The π population of N7 in 2-cyanofuran from density matrices under an energy cap

2-Cyanofuran, C₅H₃NO, is the planar ring O–C(CN)–CH–CH–CH, numbered 1 to 5 in that order, with C6–N7 on C2. The ring atoms lie on a circle in the yz plane, with z pointing from its centre to O1 and numbers increasing from +z towards +y, and outside bonds are radial. It has O1–C2 = 1.35, C2–C3 = 1.39, C3–C4 = 1.42, C4–C5 = 1.38, C5–O1 = 1.34, C2–C6 = 1.42, C6–N7 = 1.16 and C–H = 1.09 Å. Ĥ is the Coulomb Hamiltonian of 8 π electrons (40 more are frozen) in 7 orbitals: π₁² π₂² π₃² π₄² of Hartree–Fock (RHF) in cc-pVDZ, and the 3 virtual π combinations closest to the STO-3G space. Its rounded integrals define a finite-basis problem, not the continuum one. Energies are in mEh, with totals counted from E(RHF) = −320.372 Eh. The Fock levels are π₁ −678 (59% on O1), π₂ −506 (43% on C6), π₃ −421 (38% on C4), π₄ −340 (32% on C2), π₅ 165 (22% each on C3 and C5), π₆ 298 (41% on C4) and π₇ 405 (37% on C6). Percentages are uncertified weights of orbitals on atoms and, below, of vectors in excitations i → a of the RHF determinant (only the largest are listed).

ψ is the lowest of 490 ¹A′ states (in Cs), and A is the π population of N7, the number of electrons in its atomic orbital. Operators are projected on these states. Atomic orbitals are the valence STO-3G functions, projected on the active orbitals and Löwdin-orthogonalized. Enclose ⟨A⟩ in ψ by semidefinite programs over the 665 elements of the one- and two-electron density matrices, given the electron number N, the spin S and an upper bound U on the energy. Bounds are rounded outwards. Widths are taken from the printed bounds; other table entries, intermediate steps and diagnostics use unrounded values.

The one-electron matrix of A has the rounded eigenvalues 0 (×6), 1. Filling the unrounded ones from either end with 4 pairs gives A₋ = 0 ≤ A ≤ A₊ = 2. Shell by shell, RHF gives 2×0.0038 (π₁) + 2×0.4023 (π₂) + 2×0.0242 (π₃) + 2×0.1354 (π₄) ≈ 1.131. Every state has ⟨O†O⟩ ≥ 0 for O ~ aa (D), a†a† (Q) and a†a (G), and ⟨O†O + OO†⟩ ≥ 0 for aaa (T1). For O ~ a†a that keep its spin and spatial symmetry, the eigenstate ψ also obeys 21 Brillouin equations ⟨[Ĥ, O]⟩ = 0 (B) and, being the lowest, stability, ⟨[O†, [Ĥ, O]]⟩ ≥ 0 (St). So ⟨A⟩ lies between the extremes of A over all density matrices that pass these tests and have ⟨Ĥ⟩ ≤ U; no gap is needed. With U = −75.28, from full CI, verified dual solutions give these intervals, whose widths are in units of 0.0288, the distance from RHF's 1.1315 to the uncertified true 1.1027:
conditions | largest block | seconds | energy ≥ | ⟨A⟩ | width
D and occupations ≤ 2 | 28 | 1.2 | −2221 | [A₋, A₊] | 69
DQ | 28 | 1.9 | −169 | [0.65, 1.53] | 31
DQG | 49 | 4.2 | −82.2 | [0.97, 1.24] | 9.4
DQG + B | 49 | 3.9 | −82.2 | [1.078, 1.131] | 1.8
DQG + T1 | 112 | 12 | −76.7 | [1.04, 1.16] | 4.2
DQG + T1 + B | 112 | 11 | −76.7 | [1.093, 1.114] | 0.73

B removes 80% of the DQG width. It cannot raise the energy bound, since the relaxed set is closed under orbital rotations. T1 takes the distance from that bound to U from 6.92 to 1.42, for which a square-root law predicts a width of 0.27×√(1.42/6.92) ≈ 0.12; it is 0.12. Keeping occupations between 0 and 2, DQG + B gives [1.069, 1.143] without D, [1.05, 1.17] without Q and [0.88, 1.25] without G.

On states of this N and S, with the squares O†O sorted by O's spin, the DQG certificates read, with rounded multipliers, A − 0.97 ⪰ 0.00937(U − Ĥ) + squares, whose mean in ψ includes 43% from singlet G, 28% from singlet Q and 15% from triplet G; and 1.24 − A ⪰ 0.00947(U − Ĥ) + squares, whose mean in ψ includes 36% from singlet G, 30% from singlet Q and 18% from triplet G. DQG's extreme one-electron density matrices (uncertified) differ most in:
element | of A | at the minimum | in ψ | at the maximum
π₂–π₅ | 0.25 | −0.081 | 0.0004 | 0.054
π₄–π₅ | 0.145 | −0.089 | −0.036 | 0.039
π₂–π₇ | 0.298 | −0.072 | −0.011 | 0.055
π₄–π₇ | 0.173 | −0.027 | −0.003 | 0.053
The minimum has |⟨[Ĥ, O]⟩| = 120 for the rotation of π₂ into π₇, and a violated doublet T1 condition, led by a(π₄) a(π₄) a(π₇). The maximum has |⟨[Ĥ, O]⟩| = 120 for the rotation of π₂ into π₇, and a violated doublet T1 condition, led by a(π₄) a(π₄) a(π₇).

Looser caps give these intervals, beside the extremes over genuine states under the same cap:
cap U | all ¹A′ states (uncertified) | DQG | DQG + B | DQG + B + St
none | – | [A₋, A₊] | [0.00, A₊] | [0.44, 1.69]
0 (RHF) | [0.68, 1.53] | [0.65, 1.56] | [0.98, 1.22] | [0.98, 1.22]
−71.0 (CISD) | [1.00, 1.21] | [0.94, 1.28] | [1.071, 1.139] | [1.071, 1.139]
−75.28 (full CI) | [1.097, 1.108] | [0.97, 1.24] | [1.078, 1.131] | [1.078, 1.131]

Under the RHF and CISD caps, DQG + B gives a narrower interval than perfect knowledge of which density matrices belong to states would. With no cap, B and St leave 62% of DQG's interval, and B alone 100%. The RHF value, 1.1315, is first excluded by DQG + B, and DQG + T1 + B proves that correlation in this space lowers ⟨A⟩ by 0.017 to 0.039.